Spectral gap of a quantum graph with nine vertices and 16 wires

The wires are AB, AC, BC, CD, DE, DG, FH, GH of length 1; AD, AF, BG, BH, CF, EH, EI, FG of length 3. The Hamiltonian is −d²/dx², with ψ continuous and outgoing slopes that add up to zero at each vertex, so λ₁ = 0. Bound the gap λ₂. Then enclose the next levels.

Bounds are rounded outwards (lower ones down, upper ones up). Percentages and ratios come from the printed bounds.

Cutting EI disconnects the graph, so rearrangement compares it only with an interval of the same length 32 (Nicaise): λ₂ ≥ π²/1024 ≥ 0.00963.

From above, take ψ linear on each wire, with A = −2, B = −2, C = −1, D = 0, E = 4, F = −2, G = −1, H = −1, I = 12.

wire | ℓ | ∫ψ′² | ∫ψ | ∫ψ²
AB | 1 | 0 | −2 | 4
AC | 1 | 1 | −3/2 | 7/3
AD | 3 | 4/3 | −3 | 4
AF | 3 | 0 | −6 | 12
BC | 1 | 1 | −3/2 | 7/3
BG | 3 | 1/3 | −9/2 | 7
BH | 3 | 1/3 | −9/2 | 7
CD | 1 | 1 | −1/2 | 1/3
CF | 3 | 1/3 | −9/2 | 7
DE | 1 | 16 | 2 | 16/3
DG | 1 | 1 | −1/2 | 1/3
EH | 3 | 25/3 | 9/2 | 13
EI | 3 | 64/3 | 24 | 208
FG | 3 | 1/3 | −9/2 | 7
FH | 1 | 1 | −3/2 | 7/3
GH | 1 | 0 | −1 | 1
all | 32 | 160/3 | −5 | 283

With its mean removed, λ₂ ≤ (160/3)/(283 − (−5)²/32) = 5120/27093 ≤ 0.1890.

On all such functions, ∫ψ′² − 0.18∫ψ² has the diagonal (2.187, 2.187, 2.973, 2.973, 1.247, 1.4, 2.187, 2.187, 0.1533) and the off-diagonals −1.03 for ℓ = 1 and −0.4233 for ℓ = 3. Of its pivots 2.19, 1.70, 1.14, 1.13, 0.308, −3.56, 6.38, 4.03, 0.0077, one is negative, so these functions' gap exceeds 0.18. The rest of a general ψ vanishes at the vertices, adds its energy without a cross term, and costs at least π²/9. By Cauchy–Schwarz, 1/λ₂ ≤ 1/0.18 + 9/π², so λ₂ ≥ 0.1546. Dividing the wires into equal elements, the same two arguments give:

length | nodes | lower | upper | width/upper | time
1 | 25 | 0.1629 | 0.1657 | 1.7% | 1 ms
1/2 | 57 | 0.16330 | 0.16399 | 0.42% | 3 ms
1/4 | 121 | 0.16339 | 0.16357 | 0.11% | 8 ms
1/8 | 249 | 0.163421 | 0.163464 | 0.026% | 40 ms

On a wire of length ℓ, a solution of energy k² is fixed by its end values, which allows an exact count. The number of levels below k² is Σ⌊kℓ/π⌋ plus the number of negative Gaussian pivots of the vertex matrix with diagonal Σ cot kℓ and off-diagonals −1/sin kℓ.

Here every kℓ is below π, so only the pivots count.

k | pivots, A to I | count
0.40426 | 5.42, 4.23, 2.90, 2.93, 0.879, −6.85, 16.5, 10.2, 1.6×10⁻⁵ | 1
0.40427 | 5.42, 4.23, 2.90, 2.93, 0.878, −6.86, 16.5, 10.2, −3.4×10⁻⁵ | 2

The count alone gives 0.1634261 ≤ λ₂ ≤ 0.1634343, and its lower bound is 17 times the first one.

The same count encloses the next levels, here beside Friedlander's lower bound (nπ/64)² and the levels ((n − 1)π/32)² of an interval, which are no bound in general.

n | Friedlander | interval | lower | upper
3 | 0.0216 | 0.0386 | 0.4202 | 0.4203
4 | 0.0385 | 0.0867 | 0.5092 | 0.5093
5 | 0.0602 | 0.154 | 0.6155 | 0.6156
6 | 0.0867 | 0.241 | 0.6907 | 0.6908
7 | 0.118 | 0.347 | 0.8538 | 0.8539
8 | 0.154 | 0.472 | 1.007 | 1.008
9 | 0.195 | 0.617 | 1.366 | 1.368
10 | 0.240 | 0.781 | 1.532 | 1.533
11 | 0.291 | 0.964 | 1.680 | 1.681
12 | 0.346 | 1.17 | 2.204 | 2.205